Testing seven moments of four fermion modes

The c are fermion operators, and n = c†c. Does any state have these means?
  (a) ⟨n₂⟩ = 0.85, ⟨n₄⟩ = 0.3, ⟨n₁n₂⟩ = 0.2, ⟨n₃n₄⟩ = 0.05, ⟨c†₁c₂⟩ = 0.25, ⟨c†₃c₄⟩ = 0.35, ⟨c†₁c†₄c₃c₂⟩ = 0.15
  (b) ⟨n₂⟩ = 0.7, ⟨n₄⟩ = 0.2, ⟨n₁n₂⟩ = 0.3, ⟨n₃n₄⟩ = 0.1, ⟨c†₁c₂⟩ = −0.1, ⟨c†₃c₄⟩ = 0.1, ⟨c†₁c†₄c₃c₂⟩ = 0.2
  (c) ⟨n₂⟩ = 0.1, ⟨n₄⟩ = 0.85, ⟨n₁n₂⟩ = 0.05, ⟨n₃n₄⟩ = 0.8, ⟨c†₁c₂⟩ = −0.05, ⟨c†₃c₄⟩ = 0.05, ⟨c†₁c†₄c₃c₂⟩ = −0.05
  (d) ⟨n₂⟩ = 0.62, ⟨n₄⟩ = 0.88, ⟨n₁n₂⟩ = 0.1, ⟨n₃n₄⟩ = 0.76, ⟨c†₁c₂⟩ = 0.5, ⟨c†₃c₄⟩ = −0.3, ⟨c†₁c†₄c₃c₂⟩ = 0.04

(a) For A = x₁ + x₂·c†₁c₂ + x₃·c†₃c₄ with real x, every state has ⟨A†A⟩ = xᵀMx ≥ 0 (the G condition). Here Mᵢⱼ is the real part of ⟨Oᵢ†Oⱼ⟩, for the operators O in A. The given means are real, so the adjoint of each operator has the same mean:
  M₁₁ = 1; M₁₂ = ⟨c†₁c₂⟩; M₁₃ = ⟨c†₃c₄⟩
  M₂₂ = ⟨n₂⟩ − ⟨n₁n₂⟩; M₂₃ = ⟨c†₁c†₄c₃c₂⟩
  M₃₃ = ⟨n₄⟩ − ⟨n₃n₄⟩
With the given numbers, M = [[1, 0.25, 0.35], [0.25, 0.65, 0.15], [0.35, 0.15, 0.25]]. No principal 2 × 2 minor is negative. Completing squares,
  20xᵀMx = (1/5)(7x₁ + 3x₂ + 5x₃)² + (2/35)(x₁ + 14x₂)² + (71/7)x₁².

No square has a negative coefficient, which proves nothing by itself. But the means are those of 2|1100⟩ + |1010⟩ + |1001⟩ + 3|0110⟩ + 2|0101⟩ + |0011⟩ (created in the order of the modes), of squared norm 20.

(b) With the given numbers, M = [[1, −0.1, 0.1], [−0.1, 0.4, 0.2], [0.1, 0.2, 0.1]]. Completing squares,
  10xᵀMx = (x₁ + 2x₂ + x₃)² + (3x₁ − x₂)² − x₂².

The squared forms are independent, so a negative coefficient makes xᵀMx negative for some x, and no state has these means. For example, A = 1 + 2c†₁c₂ − 4c†₃c₄ demands 1 + 4⟨n₂⟩ + 16⟨n₄⟩ + 4⟨c†₁c₂⟩ − 8⟨c†₃c₄⟩ − 4⟨n₁n₂⟩ − 16⟨n₃n₄⟩ − 16⟨c†₁c†₄c₃c₂⟩ ≥ 0, but 1 + 4·0.7 + 16·0.2 + 4·(−0.1) − 8·0.1 − 4·0.3 − 16·0.1 − 16·0.2 = −0.2.

(c) With the given numbers, M = [[1, −0.05, 0.05], [−0.05, 0.05, −0.05], [0.05, −0.05, 0.05]]. Completing squares,
  20xᵀMx = (−x₁ + x₂ − x₃)² + 19x₁².

The means pass, and are those of |1100⟩ − |1010⟩ − |1001⟩ + |0110⟩ + 4|0011⟩, of squared norm 20.

(d) With the given numbers, M = [[1, 0.5, −0.3], [0.5, 0.52, 0.04], [−0.3, 0.04, 0.12]]. Completing squares,
  50xᵀMx = (1/6)(−15x₁ + 2x₂ + 6x₃)² + (1/2)(5x₁ + 12x₂)² − (140/3)x₂².

No state has these means: A = 1 − c†₁c₂ + c†₃c₄ demands 1 + ⟨n₂⟩ + ⟨n₄⟩ − 2⟨c†₁c₂⟩ + 2⟨c†₃c₄⟩ − ⟨n₁n₂⟩ − ⟨n₃n₄⟩ − 2⟨c†₁c†₄c₃c₂⟩ ≥ 0, but 1 + 0.62 + 0.88 − 2·0.5 + 2·(−0.3) − 0.1 − 0.76 − 2·0.04 = −0.04.